Spectral gap of a quantum graph with 13 vertices and 17 wires

The wires are BJ, CF, DG, FI of length 1; AD, CG, DE, EH of length 2; AB, FL, JM of length 3; AC, BK, EG, GH, HI, IJ of length 4. The Hamiltonian is −d²/dx², with ψ continuous and outgoing slopes that add up to zero at each vertex, so λ₁ = 0. Bound the gap λ₂. Does an extra wire raise it or lower it?

Bounds are rounded outwards (lower ones down, upper ones up). Percentages and ratios come from the printed bounds.

Cutting BK, FL or JM disconnects the graph, so rearrangement compares it only with an interval of the same length 45 (Nicaise): λ₂ ≥ π²/2025 ≥ 0.00487.

From above, take ψ linear on each wire, with A = 0, B = 7, C = −2, D = −3, E = −5, F = −2, G = −4, H = −5, I = −1, J = 7, K = 11, L = −2, M = 9.

wire | ℓ | ∫ψ′² | ∫ψ | ∫ψ²
AB | 3 | 49/3 | 21/2 | 49
AC | 4 | 1 | −4 | 16/3
AD | 2 | 9/2 | −3 | 6
BJ | 1 | 0 | 7 | 49
BK | 4 | 4 | 36 | 988/3
CF | 1 | 0 | −2 | 4
CG | 2 | 2 | −6 | 56/3
DE | 2 | 2 | −8 | 98/3
DG | 1 | 1 | −7/2 | 37/3
EG | 4 | 1/4 | −18 | 244/3
EH | 2 | 0 | −10 | 50
FI | 1 | 1 | −3/2 | 7/3
FL | 3 | 0 | −6 | 12
GH | 4 | 1/4 | −18 | 244/3
HI | 4 | 4 | −12 | 124/3
IJ | 4 | 16 | 12 | 172/3
JM | 3 | 4/3 | 24 | 193
all | 45 | 161/3 | −5/2 | 1025

With its mean removed, λ₂ ≤ (161/3)/(1025 − (−5/2)²/45) = 1932/36895 ≤ 0.05237.

On all such functions, ∫ψ′² − 0.051∫ψ² has the diagonal (0.9303, 1.447, 1.631, 1.915, 1.114, 2.248, 1.813, 0.83, 1.347, 1.447, 0.182, 0.2823, 0.2823) and the off-diagonals −1.0085 for ℓ = 1, −0.517 for ℓ = 2, −0.3588 for ℓ = 3 and −0.284 for ℓ = 4. Of its pivots 0.930, 1.31, 1.54, 1.58, 0.945, 1.58, 0.367, −0.557, 1.60, 0.781, 0.078, 0.215, 0.0051, one is negative, so these functions' gap exceeds 0.051. The rest of a general ψ vanishes at the vertices, adds its energy without a cross term, and costs at least π²/16. By Cauchy–Schwarz, 1/λ₂ ≤ 1/0.051 + 16/π², so λ₂ ≥ 0.04710. Dividing the wires into equal elements, the same two arguments give:

length | nodes | lower | upper | width/upper | time
1 | 41 | 0.04889 | 0.04915 | 0.53% | 2 ms
1/2 | 86 | 0.048930 | 0.048992 | 0.13% | 4 ms
1/4 | 176 | 0.048939 | 0.048955 | 0.033% | 20 ms
1/8 | 356 | 0.0489410 | 0.0489449 | 0.0080% | 0.1 s

On a wire of length ℓ, a solution of energy k² is fixed by its end values, which allows an exact count. The number of levels below k² is Σ⌊kℓ/π⌋ plus the number of negative Gaussian pivots of the vertex matrix with diagonal Σ cot kℓ and off-diagonals −1/sin kℓ.

Here every kℓ is below π, so only the pivots count.

k | pivots, A to M | count
0.22122 | 4.21, 5.92, 6.94, 7.14, 4.28, 7.13, 1.66, −2.54, 7.21, 3.53, 0.341, 0.971, 0.00022 | 1
0.22123 | 4.21, 5.92, 6.94, 7.14, 4.28, 7.13, 1.66, −2.54, 7.21, 3.53, 0.341, 0.971, −6.5×10⁻⁵ | 2

The count alone gives 0.0489382 ≤ λ₂ ≤ 0.0489428, and its lower bound is 10 times the first one. The elements' best lower bound is sharper, so in all 0.0489410 ≤ λ₂ ≤ 0.0489428.

An extra wire adds both a connection and some length. The same count is repeated for four of the 78 pairs of vertices, starting where the trial ψ differs most.

added | ℓ | trial ψ at its vertices | new λ₂ ≥ | new λ₂ ≤ | change of midpoint
EK | 1 | −5, 11 | 0.085367 | 0.085368 | +74%
EK | 3 | −5, 11 | 0.077337 | 0.077338 | +58%
EK | 8 | −5, 11 | 0.057493 | 0.057494 | +17%
BD | 1 | 7, −3 | 0.089271 | 0.089272 | +82%
BD | 3 | 7, −3 | 0.069958 | 0.069959 | +43%
BD | 8 | 7, −3 | 0.054408 | 0.054409 | +11%
CE | 1 | −2, −5 | 0.049732 | 0.049733 | +1.6%
CE | 3 | −2, −5 | 0.048174 | 0.048175 | −1.6%
CE | 8 | −2, −5 | 0.044532 | 0.044534 | −9.0%
DF | 1 | −3, −2 | 0.049160 | 0.049161 | +0.45%
DF | 3 | −3, −2 | 0.048370 | 0.048371 | −1.2%
DF | 8 | −3, −2 | 0.046310 | 0.046311 | −5.4%

Among these, the largest rise is 82%, for BD of length 1, and the largest fall is 9.0%, for CE of length 8.